A waveguide of width 5 with three bulges

x | 0 | 1 | 3 | 9 | 15 | 21 | 23 | 25
ceiling | 5 | 7 | 5 | 4 | 6 | 3 | 6 | 5
floor | 0 | 0 | 0 | 0 | 0 | 0 | 0 | 0

Two hard walls run straight between these heights, and level beyond them. Bound the eigenvalues λₙ of −∇² below the continuum.

Bounds are rounded outwards (lower ones down, upper ones up), and all levels with the potential V are rounded down.

The continuum's edge is π²/25 = 0.3947842. A cross-section of width w costs at least V = π²/w², so the lowest level of −f″ + Vf is a lower bound. Trial states f(x) times the local transverse ground state instead see W = V + (π²(a² + ab + b²)/3 + (a − b)²/4)/w², where a and b are the floor's and ceiling's slopes. So every level of −f″ + Wf is an upper bound (Born–Huang).

x | w | a, b | Ww²
0 to 1 | 5 to 7 | 0, 2 | 7π²/3 + 1 = 24.03
1 to 3 | 7 to 5 | 0, −1 | 4π²/3 + 1/4 = 13.41
3 to 9 | 5 to 4 | 0, −1/6 | 109π²/108 + 1/144 = 9.968
9 to 15 | 4 to 6 | 0, 1/3 | 28π²/27 + 1/36 = 10.26
15 to 21 | 6 to 3 | 0, −1/2 | 13π²/12 + 1/16 = 10.75
21 to 23 | 3 to 6 | 0, 3/2 | 7π²/4 + 9/16 = 17.83
23 to 25 | 6 to 5 | 0, −1/2 | 13π²/12 + 1/16 = 10.75

At the energy edge − κ², the solution that decays on the left starts with f′/f = κ. By Sturm, a level lies lower exactly if f has a node or ends with f′/f < −κ. In unit steps, integrate with each step's least V at κ = 0.2, and with its largest W at κ = 0. The integration carries unrounded values.

to x | w there | least V | f′/f | largest W | f′/f
1 | 7 | 0.201 | 0.032 | 0.961 | 0.479
2 | 6 | 0.201 | −0.126 | 0.372 | 0.308
3 | 5 | 0.274 | −0.240 | 0.536 | 0.342
4 | 29/6 | 0.395 | −0.262 | 0.427 | 0.279
5 | 14/3 | 0.422 | −0.264 | 0.458 | 0.268
6 | 9/2 | 0.453 | −0.227 | 0.492 | 0.288
7 | 13/3 | 0.487 | −0.127 | 0.531 | 0.328
8 | 25/6 | 0.526 | 0.039 | 0.574 | 0.380
9 | 4 | 0.568 | 0.230 | 0.623 | 0.437
10 | 13/3 | 0.526 | 0.322 | 0.641 | 0.474
11 | 14/3 | 0.453 | 0.318 | 0.547 | 0.426
12 | 5 | 0.395 | 0.272 | 0.471 | 0.354
13 | 16/3 | 0.347 | 0.208 | 0.411 | 0.273
14 | 17/3 | 0.307 | 0.132 | 0.361 | 0.187
15 | 6 | 0.274 | 0.043 | 0.320 | 0.092
16 | 11/2 | 0.274 | −0.038 | 0.356 | 0.048
17 | 5 | 0.326 | −0.070 | 0.430 | 0.079
18 | 9/2 | 0.395 | −0.032 | 0.531 | 0.195
19 | 4 | 0.487 | 0.098 | 0.672 | 0.381
20 | 7/2 | 0.617 | 0.311 | 0.878 | 0.601
21 | 3 | 0.806 | 0.554 | 1.195 | 0.838
22 | 9/2 | 0.487 | 0.445 | 1.982 | 1.220
23 | 6 | 0.274 | 0.248 | 0.881 | 0.798
24 | 11/2 | 0.274 | 0.132 | 0.356 | 0.419
25 | 5 | 0.326 | 0.091 | 0.430 | 0.321

The first ends above −0.2 with no node, so no level is below 0.3547. The second fails to show binding. These and finer steps give these levels, where with V only the first is a bound:

step | levels with V | with W
1 | 0.3576, 0.38635 | unbound
1/4 | 0.3758 | unbound
1/32 | 0.3813 | unbound

Neumann cuts at x = −2.5 and 27.5 leave level 1 at or above 0.3949, so no level lies below the edge. The stepped V also has one spurious level.